Is there a gap in a qutrit chain with the moves 11 ↔ 20 and 12 ↔ 21?

Each site of an infinite chain has the states |0⟩, |1⟩, |2⟩, and H = Σhᵢ, where hᵢ acts on 2 consecutive sites as P₁ + 2P₂ + (1/2)P₃, with orthogonal projectors on
P₁: 2|11⟩ − |20⟩
P₂: 3|12⟩ − |21⟩
P₃: the span of |01⟩, |02⟩, |22⟩
Bound Δ, the infimum of the positive spectrum over all finite defects and domain walls between zero-energy states.

All bounds are rounded outwards (lower ones down, upper ones up). The percentage width comes from the printed bounds, as does the percentage after “at least”, which is rounded down.

The moves conserve the count N(1) + 2N(2). Up to period 3, the repeating pattern on which no term acts is 0.

Upper bounds. H maps a finite defect in such patterns only to other shapes and positions of it, and any positive level among these is at least Δ. A search of hundreds of defects for low levels gave these examples:
- …000 10102 000… and …000 101011 000… form a closed class, which stays in place. On it 10H = [[17,−4], [−4,23]]. Here the lowest level is 3/2.
- …000 102 000… and …000 1011 000… form a closed class, which stays in place. On it 5H = [[6,−2], [−2,9]]. Here the lowest level is 1.
- …000 1 000… cannot move. On it H = 1/2.

On 3 sites, h₁+h₂ splits the strings on which it acts into connected classes:
001 (and 4 more with this spectrum): 1/2
011 020: [[13,−4], [−4,7]]/10, eigenvalues 1/2, 3/2
012 021: [[23,−6], [−6,7]]/10, eigenvalues 1/2, 5/2
022 (and 1 more with this spectrum): 1
110 200: [[4,−2], [−2,1]]/5, eigenvalues 0, 1
111 120 201 210: [[16,−4,−4,0], [−4,20,0,−6], [−4,0,7,0], [0,−6,0,2]]/10, characteristic polynomial 250x⁴ − 1125x³ + 1475x² − 515x + 4, eigenvalues 0.00795, 0.540, 1.56, 2.39
112 121 202 211 220: [[26,−6,−4,0,0], [−6,20,0,−6,0], [−4,0,7,0,0], [0,−6,0,10,−4], [0,0,0,−4,7]]/10, characteristic polynomial 2500x⁵ − 17500x⁴ + 42725x³ − 44800x² + 20131x − 3096, eigenvalues 0.327, 0.610, 1.03, 1.96, …
122 212 221: [[23,−6,0], [−6,20,−6], [0,−6,7]]/10, characteristic polynomial 100x³ − 500x² + 689x − 214, eigenvalues 0.437, 1.73, 2.84

A short certificate, checked exactly, is M = 0.1{h₁,h₂} + 0.9{h₂,h₃} + {h₁,h₃} + ΣᵢΣ_P aᵢ(P) g(P) Pᵢ ≥ 0, where h = Σg(P) P:
projector | g | a₁, a₂, a₃ | g − Σa
P₁ | 1 | 0.2, 0.2, 0.14 | 0.46
P₂ | 2 | 0.3, 1.2, 0.04 | 0.46
P₃ | 1/2 | 0.02, 0.01, 0.01 | 0.46
The anticommutators have total weight 1 at each distance up to 2, as in H², and farther terms commute and have products ≥ 0. So the translates of M add up to at most H² − 0.46H, and Δ ≥ 0.46.

Lower bounds. Let εₘ be the least nonzero level of m consecutive terms with open ends. Terms more than 1 apart commute, so their products are ≥ 0, and ‖h‖ ≤ 2. Squaring the block and adding its translates, as Knabe did, then gives Δ ≥ (mεₘ − 2)/(m − 1), which no length below makes positive. More flexibly, a semidefinite program makes Σᵢⱼhᵢhⱼ/(m − |i − j|) − γΣhᵢ/m + Y⊗1 − 1⊗Y ≥ 0 on the block, where Y acts on the excited states of m − 1 terms, within each class of strings that they connect. Over all translates Y cancels and only distant products are missing, so H² ≥ γH and Δ ≥ γ.
m | largest matrix | εₘ ≥ | in the class of | unknowns in Y | γ | seconds
2 | 5 | 0.00794 | 111 | 5 | fails (≈ −0.81) | 0.02
3 | 12 | 0.00794 | 1110 | 45 | 0.499999 | 0.07
4 | 30 | 0.00794 | 11100 | – | not run | 0.02
5 | 76 | 0.00794 | 111000 | – | not run | 0.06
6 | 196 | 0.00794 | 1110000 | – | not run | 0.2

What mattered at m = 3. Each version of that inequality is limited by a worst block state (uncertified), whose products at distance 0, 1, … add up to about the best γ, in units of its energy. With Y = 0 it has 46, 54, ≈0% of its energy on successive terms, whereas Y forces equal shares.
version | % of its energy in the leading parts of h | products by distance | γ
Y = 0 | P₁: 85, P₃: 9, P₂: 6 | 1.010, −1.490, ≈0 | none
no products beyond distance 1 | P₃: 97, P₂: 2, P₁: 1 | 0.530, −0.038 | 0.4915
full | P₃: 100 | 0.500, ≈0, ≈0 | 0.499999

So 0.499999 ≤ Δ ≤ 1/2, a width of under 0.001% of the upper bound. The level ε₆ ≤ 0.00795, with 44, 56, ≈0, ≈0, ≈0, ≈0% of its energy on successive terms, lies at least 98% below Δ: the ends put it inside the bulk gap.